A one-dimensional cluster ABCD with contact forces

The real line holds one particle A of mass 3, one particle B of mass 4, one particle C of mass 4 and one particle D of mass 3. H = Σpᵢ²/2mᵢ + Σgᵢⱼδ(xᵢ − xⱼ) over six pairs (ħ = 1), where g(AB) = −1, g(AC) = −1, g(AD) = −3, g(BC) = −3, g(BD) = −4 and g(CD) = 1. Is ABCD stable, and where is the bottom E of its spectrum?

Decimal bounds, including those on the margin of stability, are rounded outwards (lower ones down, upper ones up). Percentages come from the printed bounds.

A pair of reduced mass μ has the cusp exp(−κ|x|), with κ = −μg: κ(AB) = 1 × 12/7 = 12/7, κ(AC) = 1 × 12/7 = 12/7, κ(AD) = 3 × 3/2 = 9/2, κ(BC) = 3 × 2 = 6, κ(BD) = 4 × 12/7 = 48/7 and κ(CD) = −1 × 12/7 = −12/7. So AB is bound at −½ × 12/7 × 1 = −6/7, AC is bound at −½ × 12/7 × 1 = −6/7, AD is bound at −½ × 9/2 × 3 = −27/4, BC is bound at −½ × 6 × 3 = −9 and BD is bound at −½ × 48/7 × 4 = −96/7.

Hall–Post: the internal kinetic energy is the sum of the pairs' relative ones with weights (mᵢ + mⱼ)/14, and each weight divides that pair's energy. Dropping the CD repulsion leaves E ≥ −(6/7)/(1/2) − (6/7)/(1/2) − (27/4)/(3/7) − 9/(4/7) − (96/7)/(1/2) = −873/14 ≥ −62.3572.

Barta: E is at least the least Hψ/ψ of any positive ψ. The product ψ of the six cusps cancels every δ, and decays in each gap at the rate a = Σκ of the pairs spanning it. With vᵢ = −∂ᵢ ln ψ/mᵢ, the twelve orderings up to reflection have
ordering | a | v | Hψ/ψ = −Σ½mv² | probability, rounded to sum to 1
ABCD | 111/14, 267/14, 135/14 | −37/14, −39/14, 33/14, 45/14 | −1473/28 | 0.0494
ABDC | 111/14, 267/14, 6 | −37/14, −39/14, 61/14, 3/2 | −11559/196 | 0.0794
ACBD | 111/14, 21/2, 135/14 | −37/14, −9/14, 3/14, 45/14 | −753/28 | 0.0898
ACDB | 111/14, 21/2, 102/7 | −37/14, −9/14, −19/14, 51/14 | −1137/28 | 0.0594
ADBC | 111/14, 60/7, 6 | −37/14, −3/14, 9/14, 3/2 | −3111/196 | 0.1768
ADCB | 111/14, 60/7, 102/7 | −37/14, −3/14, −3/2, 51/14 | −8151/196 | 0.0728
BACD | 102/7, 267/14, 135/14 | −51/14, −3/2, 33/14, 45/14 | −11079/196 | 0.0269
BADC | 102/7, 267/14, 6 | −51/14, −3/2, 61/14, 3/2 | −1761/28 | 0.0432
BCAD | 102/7, 60/7, 135/14 | −51/14, 3/2, −5/14, 45/14 | −9159/196 | 0.0599
BDAC | 102/7, 21/2, 6 | −51/14, 19/14, 3/2, 3/2 | −1041/28 | 0.0785
CABD | 6, 21/2, 135/14 | −3/2, −3/2, 3/14, 45/14 | −657/28 | 0.1186
CBAD | 6, 60/7, 135/14 | −3/2, −9/14, −5/14, 45/14 | −4119/196 | 0.1453
The least value, in BADC, proves E ≥ −1761/28 ≥ −62.8929. The probabilities go as 1/Πa, and averaging with their unrounded values gives E ≤ −33.7352.

The v need not be a gradient. Squaring ∂ᵢ + mᵢvᵢ proves E ≥ −max Σ½mv² whenever the separation speeds of two neighbours, before and after their exchange, add up to at least −2g: 2 for AB, 2 for AC, 6 for AD, 6 for BC, 8 for BD and −2 for CD. The optimum rounds to this, with v reversed and negated in mirror images.
ordering | v | Σ½mv²
ABCD | −2.37, −2.2, 2.16, 2.42 | 36.22115
ABDC | −2.36, −1.96, 3.42, 1.16 | 36.2734
ACBD | −2.78, −1.2, 0.44, 3.79 | 36.40595
ACDB | −2.63, −0.48, −1.25, 3.4 | 36.2999
ADBC | −3.42, −1.48, 1.14, 2.54 | 36.3326
ADCB | −2.7, −0.04, −1.27, 3.33 | 36.341
BACD | −2.97, −1.14, 2.04, 2.37 | 36.33975
BADC | −2.74, −1.14, 3.38, 1.05 | 36.3062
BCAD | −3.14, 0.96, −0.22, 3.12 | 36.2366
BDAC | −3.49, 0.42, 1.9, 1.75 | 36.1648
CABD | −1.95, −1.53, 0.01, 4.1 | 36.33155
CBAD | −2.42, −0.52, −0.06, 4 | 36.259
In ADBC, for instance, AD has 1.94 + 4.06 = 6 with DABC, DB has 2.62 + 5.38 = 8 with ABDC and BC has 1.4 + 4.6 = 6 with ADCB. Hence E ≥ −36.40595.

For an upper bound, let the rate in a gap depend freely on the two groups that it separates: a = 8.4 for A–BCD, 13.7 for B–ACD, 7.4 for C–ABD, 10.5 for D–ABC, 17.6 for AB–CD, 11.7 for AC–BD and 10.6 for AD–BC.
ordering | probability, rounded to sum to 1 | v | Σ½mv² | contacts Σga
ABCD | 0.0621 | −2.8, −2.3, 1.775, 3.5 | 47.02 | −8.4 − 52.8 + 10.5 = −50.7
ABDC | 0.0881 | −2.8, −2.3, 3.4, 1.85 | 46.53 | −8.4 − 70.4 + 7.4 = −71.4
ACBD | 0.0934 | −2.8, −0.825, 0.3, 3.5 | 31.68 | −8.4 − 35.1 − 42 = −85.5
ACDB | 0.0716 | −2.8, −0.825, −2/3, 3.425 | 37.25 | −8.4 + 11.7 − 54.8 = −51.5
ADBC | 0.1463 | −2.8, −11/15, 0.8, 1.85 | 20.69 | −25.2 − 42.4 − 22.2 = −89.8
ADCB | 0.0790 | −2.8, −11/15, −0.775, 3.425 | 37.23 | −25.2 + 10.6 − 41.1 = −55.7
BACD | 0.0381 | −3.425, −1.3, 1.775, 3.5 | 50.67 | −13.7 − 17.6 + 10.5 = −20.8
BADC | 0.0540 | −3.425, −1.3, 3.4, 1.85 | 50.18 | −13.7 − 52.8 + 7.4 = −59.1
BCAD | 0.0632 | −3.425, 0.775, 1/30, 3.5 | 43.04 | −41.1 − 10.6 − 31.5 = −83.2
BDAC | 0.0812 | −3.425, 2/3, 43/30, 1.85 | 34.05 | −54.8 − 35.1 − 7.4 = −97.3
CABD | 0.1060 | −1.85, −43/30, 0.3, 3.5 | 28.48 | −7.4 − 11.7 − 42 = −61.1
CBAD | 0.1170 | −1.85, −0.8, 1/30, 3.5 | 26.50 | −22.2 − 10.6 − 31.5 = −64.3
The unrounded entries give E ≤ −34.9375, and sums of 3, 8 and 24 such functions give −35.1128, −35.3302 and −35.4131 (1.0 s).

Against E ≤ −35.4131, relative gaps are 76% for Hall–Post, 78% for Barta and 2.5% for the unrounded v, whose bound is −36.2932 (30 ms). Dropping the CD repulsion lowers that to −39.954. Uncertified, the optimum's multipliers (and the trial state) give probability 0.113 (0.136) to ADBC, 0.097 (0.106) to CBAD and 0.092 (0.098) to CABD, the trial state's three likeliest orderings, while ⟨δ⟩ is 4.87 (4.93) for AB, 3.88 (4.03) for AC, 5.78 (5.71) for AD, 6.44 (6.19) for BC, 7.56 (7.39) for BD and 3.06 (3.57) for CD.

The same bound on the fragments gives thresholds of at least −25.6567 for C + ABD, at least −21.2901 for A + BCD, −63/4 for AD + BC, −102/7 for AC + BD, at least −12.3215 for D + ABC, at least −7.0409 for B + ACD and −6/7 for AB + CD. So ABCD is stable, by at least 9.7564, or about 28% of |E|.